A one-dimensional mixture of four Bose gases with contact repulsion

Spinless particles fill an infinite line, with ħ = 1, total density 1 and pair potentials λc δ(x − x′). We bound the ground-state energy per particle, E, at λ = 0.02, 0.1, 0.5 and 10.

Species | Density | Mass | c with A | c with B | c with C | c with D
A (boson) | 0.2 | 1 | 6 | 2 | 1 | 2
B (boson) | 0.5 | 1 | 2 | 2 | 1 | 0
C (boson) | 0.1 | 1 | 1 | 1 | 8 | 2
D (boson) | 0.2 | 1 | 2 | 0 | 2 | 4

Bounds on E and e(γ) are rounded outwards (lower ones down, upper ones up). Gaps come from the printed numbers.

A Lieb–Liniger gas of density n, inverse mass μ and coupling g has the energy density μn³e(γ)/2, with γ = g/(μn). Here e rises from γ at weak coupling to π²/3, and is enclosed from its integral equation, at the unrounded γ. The lowest state of any symmetry is bosonic, so this is a lower bound for any set of species that share μ and g. Split H into such pieces, where the μ's of those that hold a species add to at most its 1/mass, and the g's of those that hold a pair to at most its λc. The pieces' energies add to a lower bound.

λ | Piece | n | μ | g | γ | e(γ) ≥ | Energy
0.02 | ABC | 0.8 | 0.27 | 0.02 | 0.0926 | 0.08119 | 0.005612
0.02 | AB | 0.7 | 0.29 | 0.02 | 0.0985 | 0.08602 | 0.004278
0.02 | AD | 0.4 | 0.31 | 0.04 | 0.323 | 0.2515 | 0.002495
0.02 | CD | 0.3 | 0.46 | 0.04 | 0.290 | 0.2290 | 0.001422
0.02 | A | 0.2 | 0.13 | 0.04 | 1.54 | 0.8778 | 0.000456
0.02 | C | 0.1 | 0.27 | 0.1 | 3.70 | 1.521 | 0.000205
So E ≥ 0.01446.
0.1 | ABC | 0.8 | 0.32 | 0.1 | 0.391 | 0.2968 | 0.02431
0.1 | AB | 0.7 | 0.32 | 0.1 | 0.446 | 0.3326 | 0.01825
0.1 | AD | 0.4 | 0.31 | 0.2 | 1.61 | 0.9074 | 0.00900
0.1 | CD | 0.3 | 0.68 | 0.2 | 0.980 | 0.6295 | 0.00578
0.1 | A | 0.2 | 0.05 | 0.2 | 20.0 | 2.724 | 0.00054
So E ≥ 0.0578. Unused coupling: CC 0.5.
0.5 | ABC | 0.8 | 0.41 | 0.5 | 1.52 | 0.8721 | 0.0915
0.5 | AB | 0.7 | 0.39 | 0.48 | 1.76 | 0.9631 | 0.0644
0.5 | AD | 0.4 | 0.2 | 0.87 | 10.9 | 2.369 | 0.0152
0.5 | CD | 0.3 | 0.59 | 1 | 5.65 | 1.869 | 0.0149
0.5 | B | 0.5 | 0.2 | 0.02 | 0.200 | 0.1646 | 0.0021
0.5 | D | 0.2 | 0.21 | 0.13 | 3.10 | 1.376 | 0.0012
So E ≥ 0.189. Unused coupling: AA 1.15, AB 0.02, AD 0.13, CC 2.5.
10 | ABC | 0.8 | 0.79 | 10 | 15.8 | 2.602 | 0.5262
10 | AB | 0.7 | 0.21 | 10 | 68.0 | 3.104 | 0.1118
10 | CD | 0.3 | 0.21 | 16 | 254 | 3.238 | 0.0092
10 | D | 0.2 | 0.79 | 24 | 152 | 3.204 | 0.0101
So E ≥ 0.657. Unused coupling: AA 40, AD 20, CC 54, CD 4.

From above, a group of species shares one Lieb–Liniger wavefunction, with μ averaged over its particles and g over its pairs. Groups that overlap are independent, and add the mean field λc n n′ for each two of their species. Separate domains divide the line; n is then the density inside one, and its energy is weighted by its share.

λ | Group | Domain (share) | n | μ | g | γ | e(γ) ≤ | Energy
0.02 | A | 1 (1) | 0.2 | 1 | 0.12 | 0.600 | 0.4259 | 0.001704
0.02 | B | 1 (1) | 0.5 | 1 | 0.04 | 0.0800 | 0.07082 | 0.004426
0.02 | C | 1 (1) | 0.1 | 1 | 0.16 | 1.60 | 0.9024 | 0.000451
0.02 | D | 1 (1) | 0.2 | 1 | 0.08 | 0.400 | 0.3030 | 0.001212
Mean field adds 0.007800, so E ≤ 0.01560.
0.1 | AB | 1 (1) | 0.7 | 1 | 57/245 | 0.332 | 0.2582 | 0.04428
0.1 | C | 1 (1) | 0.1 | 1 | 0.8 | 8.00 | 2.147 | 0.00107
0.1 | D | 1 (1) | 0.2 | 1 | 0.4 | 2.00 | 1.051 | 0.00420
Mean field adds 0.01900, so E ≤ 0.0686.
0.5 | A | 1 (0.39) | 20/39 | 1 | 3 | 5.85 | 1.899 | 0.0499
0.5 | C | 1 (0.39) | 10/39 | 1 | 4 | 15.6 | 2.595 | 0.0085
0.5 | B | 2 (0.61) | 50/61 | 1 | 1 | 1.22 | 0.7425 | 0.1247
0.5 | D | 2 (0.61) | 20/61 | 1 | 2 | 6.10 | 1.933 | 0.0208
Mean field adds 0.0256, so E ≤ 0.230.
10 | AC | 1 (0.38) | 15/19 | 1 | 40 | 50.7 | 3.046 | 0.2848
10 | B | 2 (0.62) | 25/31 | 1 | 20 | 24.8 | 2.821 | 0.4587
10 | D | 2 (0.62) | 10/31 | 1 | 40 | 124 | 3.187 | 0.0332
So E ≤ 0.777.

Method | λ = 0.02 | λ = 0.1 | λ = 0.5 | λ = 10
E ≥, pieces of one species (0.04 s per λ) | 0.00779 | 0.0296 | 0.086 | 0.214
E ≥, pieces of up to two species (0.1 s) | 0.01353 | 0.0531 | 0.169 | 0.535
E ≥, pieces of up to three species (0.1 s) | 0.01446 | 0.0578 | 0.189 | 0.657
E ≥, pieces of up to four species (0.1 s) | 0.01446 | 0.0578 | 0.189 | 0.657
E ≤, all independent | 0.01560 | 0.0687 | 0.282 | 4.115
E ≤, one group | 0.01624 | 0.0734 | 0.290 | 1.331
E ≤, all apart | 0.03102 | 0.1316 | 0.454 | 1.443
E ≤, best grouping | 0.01560 | 0.0686 | 0.230 | 0.777
best gap/upper bound | 7.3% | 16% | 18% | 15%